First hole band in a continuum model of alternately twisted trilayer MoSe₂ at 4.5°, with a 5 meV bias

Take a moiré period of 4.2 nm and a mass of 0.6 mₑ, rounded so that a wave p = (h, j), in reciprocal vectors 60° apart, costs 189|p|² = 189(h² + hj + j²) meV. Summing over g = (1, 0), (−1, 1), (0, −1), and with illustrative couplings, one valley's holes see −10 Σ cos(g·r + 75°) + 2.5 in layer 1, −20 Σ cos(g·r − 75°) in layer 2 and −10 Σ cos(g·r + 75°) − 2.5 in layer 3. Tunnelling out of layer 2 multiplies by −9 Σ exp(iq·r), over q = (−1/3, −1/3), (2/3, −1/3), (−1/3, 2/3). Bloch vector k has p = k + G + K in layers 1 and 3 and k + G − K in layer 2, with K = (1/3, 1/3). G is any reciprocal vector. With bands E₁(k) ≤ E₂(k) ≤ …, bound the first one's width W and the gap Δ = min E₂ − max E₁, and test whether the band is topological.

Bounds not marked as approximate are rounded outwards (lower ones down, upper ones up), scaled squared distances up and margins down. Percentages and bounds on W and Δ come from the printed numbers.

The potential is at least −42.5 and the tunnelling at most 38.2 in norm, so H ≥ 189|p|² − 80.7. Using that on the waves beyond a cutoff, in the Schur complement, gives a lower matrix to set against Ritz's. At Γ and ±K, combine each wave with its turns by 120°, which takes (1, 0) to (−1, 1), and by 240°, weighted by 1, ωᵐ and ω²ᵐ, with ω = exp(2πi/3). H conserves this rotation index m, and the waves with |p|² ≤ 1/3 give these small matrices:

k | m | layer: diagonal entry | size of coupling | lowest level ≤ | with more waves
Γ | 0 | 1: 63 + 2.5 − 10 cos 75° ≈ 62.91; 2: 63 − 20 cos 75° ≈ 57.82; 3: 63 − 2.5 − 10 cos 75° ≈ 57.91 | 18, 18 | 33.6 | [31.9, 32.0]
Γ | 1 | 1: 63 + 2.5 − 10 cos 195° ≈ 75.16; 2: 63 − 20 cos 195° ≈ 82.32; 3: 63 − 2.5 − 10 cos 195° ≈ 70.16 | 9, 9 | 63.5 | [59.6, 59.7]
Γ | 2 | 1: 63 + 2.5 − 10 cos 315° ≈ 58.43; 2: 63 − 20 cos 315° ≈ 48.86; 3: 63 − 2.5 − 10 cos 315° ≈ 53.43 | 9, 9 | 39.1 | [38.4, 38.5]
K | 0 | 1: 63 + 2.5 − 10 cos 75° ≈ 62.91; 2: 0; 3: 63 − 2.5 − 10 cos 75° ≈ 57.91 | 9√3, 9√3 | −7.1 | [−10.2, −10.1]
K | 1 | 1: 63 + 2.5 − 10 cos 315° ≈ 58.43; 3: 63 − 2.5 − 10 cos 315° ≈ 53.43 | 0 | 53.5 | [51.7, 51.8]
K | 2 | 1: 63 + 2.5 − 10 cos 195° ≈ 75.16; 3: 63 − 2.5 − 10 cos 195° ≈ 70.16 | 0 | 70.2 | [67.5, 67.6]
−K | 0 | 1: 2.5; 2: 63 − 20 cos 75° ≈ 57.82; 3: −2.5 | 9√3, 9√3 | −8.1 | [−9.2, −9.1]
−K | 1 | 2: 63 − 20 cos 315° ≈ 48.86 | – | 48.9 | [45.3, 45.4]
−K | 2 | 2: 63 − 20 cos 195° ≈ 82.32 | – | 82.4 | [76.3, 76.4]

In the whole zone |k| ≤ 1/√3, and one lower matrix serves for all levels below 53 if the omitted waves lie higher:

waves | omitted waves at least | upper − lower for E₁ and E₂ at the corners
36 | 189(√(13/3) − 1/√3)² − 80.7 ≈ 347 | up to about 0.067
63 | 189(√(19/3) − 1/√3)² − 80.7 ≈ 630 | up to about 0.00065

The rotations and a mirror with complex conjugation leave 1/6 of the zone, a triangle with corners Γ = (0, 0), K′ = (2/3, −1/3) and K = (1/3, 1/3) (K′ is equivalent to −K). Cut it into cells, and let μ ≤ E₁ be the lower matrix's least eigenvalue. For any point c, μ − 189|k − c|² is concave in k, so its least value at the corners bounds the whole cell. With rounded entries, four triangles give E₁ ≥ −16.4:

corners | μ there | c | 189 × squared distance to c | least difference
Γ, (1/3, −1/6), (1/6, 1/6) | 31.9, 3.6, 2.6 | (0.24, 0.01) | 11.4, 4.5, 3.5 | −0.9
(1/6, 1/6), (1/3, −1/6), K | 2.6, 3.6, −10.2 | (0.33, 0.16) | 4.9, 20.0, 5.8 | −16.4
(1/3, −1/6), (1/2, 0), K | 3.6, −2.9, −10.2 | (0.33, 0.16) | 20.0, 5.2, 5.8 | −16.4
(1/3, −1/6), K′, (1/2, 0) | 3.6, −9.2, −2.9 | (0.62, −0.23) | 12.9, 1.6, 7.6 | −10.8

From above, freeze each cell's lowest state at its centre. Its energy is convex in k, so the corners prove E₁ ≤ 37.3:

corners | frozen state's energy there
Γ, (1/6, −1/12), (1/6, 1/6) | 37.3, 24.3, 8.2
(1/6, −1/12), (1/3, −1/6), (1/6, 1/6) | 20.5, 9.3, 15.1
(1/6, 1/6), (1/3, −1/6), K | 3.6, 25.9, −5.6
(1/3, −1/6), K′, K | 7.8, 2.8, 25.6

E₂ is bounded from below like E₁, after adding to the lower matrix a large multiple of the projector on the centre's lowest state, which has rank one. Conversely, E₁ ≤ −10.168 at K, E₁ ≥ 31.970 at Γ and E₂ ≤ −0.109 at K′, so Δ ≤ −32.079 and W ≥ 42.138. The slack is the distance to that, as a share of it. Now bisect the worst cell repeatedly, each half keeping its parent's bound if that is better. Here the corner values and distances aren't rounded.

triangles, at most | min E₁ ≥ | max E₁ ≤ | min E₂ ≥ | W ≤ | slack | time
4 | −16.1 | 37.3 | −0.3 | 53.4 | 27% | 0.1 s
16 | −10.182 | 31.980 | −0.110 | 42.162 | 0.057% | 0.7 s

So 42.138 ≤ W ≤ 42.162 and −32.090 ≤ Δ ≤ −32.079 meV. The bands overlap in energy, so these bounds don't show that band 1 is separate, or decide its Chern number.

As the bias (half of which is added to layer 1, and half taken from the last layer) varies from its 5 meV, these are the lowest state's m and the least margin by which it lies below the next:

bias | Γ | K | −K
0 | 0, by 6.4 | 0, by 63 | 0, by 7.7
5 | 0, by 6.4 | 0, by 61 | 0, by 9.0
15 | 0, by 6.3 | 0, by 57 | 0, by 16
40 | 0, by 4.6 | 0, by 45 | 0, by 38
80 | 0, by 1.4 | 0, by 27 | 0, by 73